Ground-state bootstrap of coupled anharmonic modes

On the whole of ℝ², with ħ = 1, H = ½(p_x² + p_y²) + V and
  V = x⁴ + 0.5y² + y⁴ + 0.1x²y² + 2x³ − 0.5xy.
Bound the ground energy E₀ on both sides.

Bounds, including derived ones, are rounded outwards (lower ones down, upper ones up). Widths, growth factors and percentages come from the printed numbers, and keep two significant digits.

The partial derivatives of V are
  V_x = 4x³ + 0.2xy² + 6x² − 0.5y
  V_y = 0.2x²y + 4y³ − 0.5x + y
Stationarity, ⟨[H, O]⟩ = 0, gives
  O = xp_x: ⟨p_x²⟩ = 4⟨x⁴⟩ + 0.2⟨x²y²⟩ + 6⟨x³⟩ − 0.5⟨xy⟩
  O = yp_y: ⟨p_y²⟩ = 0.2⟨x²y²⟩ + 4⟨y⁴⟩ − 0.5⟨xy⟩ + ⟨y²⟩
  O = p_x: 4⟨x³⟩ + 0.2⟨xy²⟩ + 6⟨x²⟩ − 0.5⟨y⟩ = 0
  O = p_y: 0.2⟨x²y⟩ + 4⟨y³⟩ − 0.5⟨x⟩ + ⟨y⟩ = 0
So E₀ = ⟨ε⟩, with ε = 3x⁴ + 0.3x²y² + 3y⁴ + 5x³ − xy + y².

Every state has ⟨O†O⟩ ≥ 0, and the ground state also has ⟨O†[H, O]⟩ ≥ 0, as O cannot lower its energy. For O = ∂_x + W, with a polynomial W, these are ⟨P⟩ ≥ 0 and ⟨N⟩ ≥ 0, where
  P = xV_x + W² − W_x, N = ½V_xx − 2WV_x + 0.5|∇W|², and likewise in the other variables.

From below:
  O = ∂_x + 0.85 − 0.57x − 0.24y − 0.95x² − 0.25y²: P₁ = 4.9025x⁴ + 0.675x²y² + 0.0625y⁴ + 7.083x³ + 0.456x²y + 0.285xy² + 0.12y³ − 1.2901x² − 0.2264xy − 0.3674y² + 0.931x − 0.408y + 1.2925
  O = ∂_y + 0.06 − 0.39x + 1.6y − 0.14x² − 0.18y²: P₂ = 0.0196x⁴ + 0.2504x²y² + 4.0324y⁴ + 0.1092x³ − 0.448x²y + 0.1404xy² − 0.576y³ + 0.1353x² − 1.748xy + 3.5384y² − 0.0468x + 0.552y − 1.5964
  ε − 0.5P₁ − 0.5P₂ = 0.53895x⁴ − 0.1627x²y² + 0.95255y⁴ + 1.4039x³ − 0.004x²y − 0.2127xy² + 0.228y³ + 0.5774x² − 0.0128xy − 0.5855y² − 0.4421x − 0.072y + 0.15195
This equals −0.03 + vᵀGv, where the positive pivots of G's Gaussian elimination show that it is a sum of squares:
  v = (y², x², y, x, 1), G = [0.95255, −0.08135, 0.114, −0.10635, −0.31; −0.08135, 0.53895, −0.002, 0.70195, −0.17; 0.114, −0.002, 0.0345, −0.0064, −0.036; −0.10635, 0.70195, −0.0064, 0.9174, −0.22105; −0.31, −0.17, −0.036, −0.22105, 0.18195], pivots ≈ 0.95, 0.53, 0.021, 0.0025, 0.0074
Hence E₀ ≥ −0.03.

From above:
  O = ∂_x + 2.2x: N₃ = −17.6x⁴ − 0.88x²y² − 26.4x³ + 6x² + 2.2xy + 0.1y² + 6x + 2.42
  O = ∂_y + 2.5y: N₄ = −x²y² − 20y⁴ + 0.1x² + 2.5xy + y² + 3.625
  −ε − 0.2N₃ − 0.2N₄ + 0.4V_x + 0.1V_y = 0.52x⁴ + 0.076x²y² + y⁴ + 1.88x³ + 0.02x²y + 0.08xy² + 0.4y³ + 1.18x² + 0.06xy − 1.22y² − 1.25x − 0.1y − 1.209
This equals −2 + vᵀGv:
  v = (y², x², y, x, 1), G = [1, 0.038, 0.2, 0.04, −0.68; 0.038, 0.52, 0.01, 0.94, −0.34; 0.2, 0.01, 0.14, 0.03, −0.05; 0.04, 0.94, 0.03, 1.86, −0.625; −0.68, −0.34, −0.05, −0.625, 0.791], pivots ≈ 1.0, 0.52, 0.10, 0.16, 0.049
Hence E₀ ≤ 2.

Give weight 1 to x and y and weight 2 to each momentum. Both conditions, for all O up to a total weight, and stationarity, for products of two such O, form a semidefinite program in the moments. Its least and greatest ⟨H⟩ bound E₀, and its duals are checked exactly. The width between the bounds is relative to the zero-point energy, E₀ − min V ≈ 2.22.

constraints | free moments | lower | upper | width | seconds
⟨V⟩ with position moments only | 14 | −1.8482 | none | — | 0.01
weight 2, without ⟨O†[H, O]⟩ ≥ 0 | 11 | −0.02 | none | — | 0.03
weight 2 (8 operators) | 17 | −0.02 | 1.39 | 0.64 | 0.04
weight 3 (16 operators) | 35 | 0.350 | 0.469 | 0.054 | 0.1
weight 4 (30 operators) | 52 | 0.37107 | 0.3794 | 0.0038 | 0.5
weight 5 (50 operators) | 85 | 0.3713707 | 0.371403 | 1.5×10⁻⁵ | 3
weight 6 (80 operators) | 115 | 0.37137209 | 0.37137228 | 8.6×10⁻⁸ | 12

Trial states give E₀ ≤ 0.3756 (Hartree product) and E₀ ≤ 0.37137213 (44 oscillator states a variable). The bootstrap's upper bound passes the first at weight 5.

With constraints left out at weight 4, each bound's distance from the opposite end of the best interval, [0.37137209, 0.37137213], grows by the factor in brackets:

restriction | lower | upper
no product of two momenta | 0.3703 (×3.5) | 0.382 (×1.3)
no O above weight 2 mixes variables | 0.37068 (×2.3) | 0.393 (×2.7)
⟨O†O⟩ only without momenta | −0.02 (×1300) | 0.72 (×43)
⟨O†O⟩ only to weight 3 | 0.3638 (×25) | 0.441 (×8.7)
no O of weight 4 acts on y | 0.3696 (×5.9) | 0.406 (×4.3)

The same constraints bound other means. The further columns are uncertified.

mean of | certified at weight 4 | a loose optimum at weight 2, without ⟨O†[H, O]⟩ ≥ 0 | Hartree product state
x | [−1.154, −1.139] | −0.65 | −1.15
y | [−0.1406, −0.1386] | −0.057 | −0.14
x² | [1.587, 1.608] | 1.21 | 1.59
y² | [0.26557, 0.26603] | 0.33 | 0.26
xy | [0.1759, 0.1789] | 0.14 | 0.16
x⁴ | [3.830, 3.883] | 2.80 | 3.85
p_x² | [1.019, 1.047] | 0.33 | 1.03

The variance of y is at least 0.245, so the dipole sum rule makes its polarizability at least 4 × 0.245² ≥ 0.240. A Gaussian with variances 0.22 and 0.24, centred at (−1.2, −0.14), gives E₀ ≤ 0.4590, above the best upper bound by 3.9% of the zero-point energy. The harmonic approximation min V + ½Σω, with min V ≈ −1.848 and ω ≈ 1.77, 3.07, gives 0.572, which is provably too high.